A lower bound worked in full for NPS with N–P–S at 120°, (4e, 3o)

The model geometry is linear, with these bond lengths in Å: P–N 1.50; P–S 1.89. From there the angle N–P–S is set to 120°. H is the Coulomb Hamiltonian of 4 electrons in the 3 natural orbitals of a ¹A′ CASSCF/cc-pVDZ solution, with 17 inner orbitals (15 a′, 2 a″) kept full.

Orbitals (Cs labels; main atomic weights):
1 (a″): π(P–S); S 3p 75%, P 3p 23%
2 (a″): π(P–N); N 2p 72%, P 3p 19%
3 (a″): π*(P–N, P–S); P 3p 52%, N 2p 27%

With E_pq = Σ_σ a†_pσ a_qσ, and leaving out the constant energy of the nuclei and inner orbitals, H = Σ h_pq E_pq + ½ Σ (pq|rs)(E_pq E_rs − δ_qr E_ps). The integrals below, rounded to whole millihartrees (mEh), define this finite model, whose lower bounds say nothing about the continuum. Those not related to them by permutation symmetry are zero.
h₁₁ = −1290, h₂₂ = −1429, h₃₃ = −1049, h₁₂ = −76, h₁₃ = 33, h₂₃ = −82
(11|11) = 406, (22|22) = 511, (33|33) = 440, (11|22) = 231, (11|33) = 267, (22|33) = 452
(12|12) = 22, (13|13) = 39, (23|23) = 137
(11|12) = −32, (11|13) = 33, (11|23) = −44, (12|13) = −27, (12|22) = 41, (12|23) = 9, (12|33) = 34, (13|22) = −30, (13|23) = 7, (13|33) = −33, (22|23) = 135, (23|33) = 90

Enclose its lowest singlet energy E by a trial state and a certificate short enough to check.

Energy bounds are rounded outwards (lower ones down, upper ones up), and floors on eigenvalues are rounded down. Gaps come from the printed energies.

The determinant Φ with occupations |220⟩ has E₀ = 2h₁₁ + 2h₂₂ + (11|11) + (22|22) + 4(11|22) − 2(12|12) = −3641. These orthogonal functions have its spin:
E₃₂²Φ/2, with coupling to Φ (23|23) = 137, lies −2h₂₂ + 2h₃₃ − (22|22) + (33|33) − 4(11|22) + 4(11|33) + 2(12|12) − 2(13|13) = 799 above it
E₃₁²Φ/2, with coupling to Φ (13|13) = 39, lies −2h₁₁ + 2h₃₃ − (11|11) + (33|33) − 4(11|22) + 4(22|33) + 2(12|12) − 2(23|23) = 1170 above it
On Φ and these, H − E₀ has the lower triangle [0; 137, 799; 39, 22, 1170]. The coefficients 1, −0.17, −0.03 give E ≤ −3641 − 24.5515/1.0298 ≤ −3664.84. Full CI, which is numerically exact, gives E ≤ −3664.857, so the correlation energy E₀ − E is 23.857 mEh.

On 4 electrons, H is a sum over pairs of K = (h + h′)/3 + v, where h and h′ act on the pair's two electrons and v is their repulsion. A singlet has on average 3 singlet and 3 triplet pairs. Each costs at least K's lowest eigenvalue for its spin (the D condition). The normalized pair 11 has 2×(−1290)/3 + 406 = −454.0, and 12 has (−1290 − 1429)/3 + 231 ± 22. Here are K's blocks, as rounded lower triangles, each with a floor on its eigenvalues that was proved by exact elimination.
Singlet 11, 12, 13, 22, 23, 33: [−454.0; −81.1, −653.3; 62.2, −98.3, −473.7; 22.0, 22.2, 12.7, −441.7; −38.2, −10.0, 15.7, 152.3, −237.0; 39.0, 9.9, −31.1, 137.0, 88.6, −259.3] ≥ −712.9
Triplet 12, 13, 23: [−697.3; −44.3, −551.7; 28.0, 1.7, −511.0] ≥ −713.5
So E ≥ −3×712.9 − 3×713.5 = −4279.2, a gap of 2575% of the correlation energy.

Holes give the Q condition. The full shell has the Fock elements F₁₁ = −1290 + 406 + 2×231 − 22 + 2×267 − 39 = 51, F₂₂ = −1429 + 511 + 2×231 − 22 + 2×452 − 137 = 289, F₃₃ = −1049 + 440 + 2×267 − 39 + 2×452 − 137 = 653, F₁₂ = −6, F₁₃ = −36 and F₂₃ = 82, and the energy tr(h + F) = −2775. Its 2 holes have −F for h and the same repulsion, and form one singlet pair.
Singlet 11, 12, 13, 22, 23, 33: [304.00; −36.77, −87.00; 97.58, −153.00, −398.00; 22.00, 66.47, 12.73, −67.00; −38.18, 15.00, 47.00, 74.95, −353.00; 39.00, 9.90, 4.24, 137.00, 11.31, −866.00] ≥ −889.86
So E ≥ −2775 − 889.86 = −3664.86, which is exact but for rounding, since any state of one pair is allowed.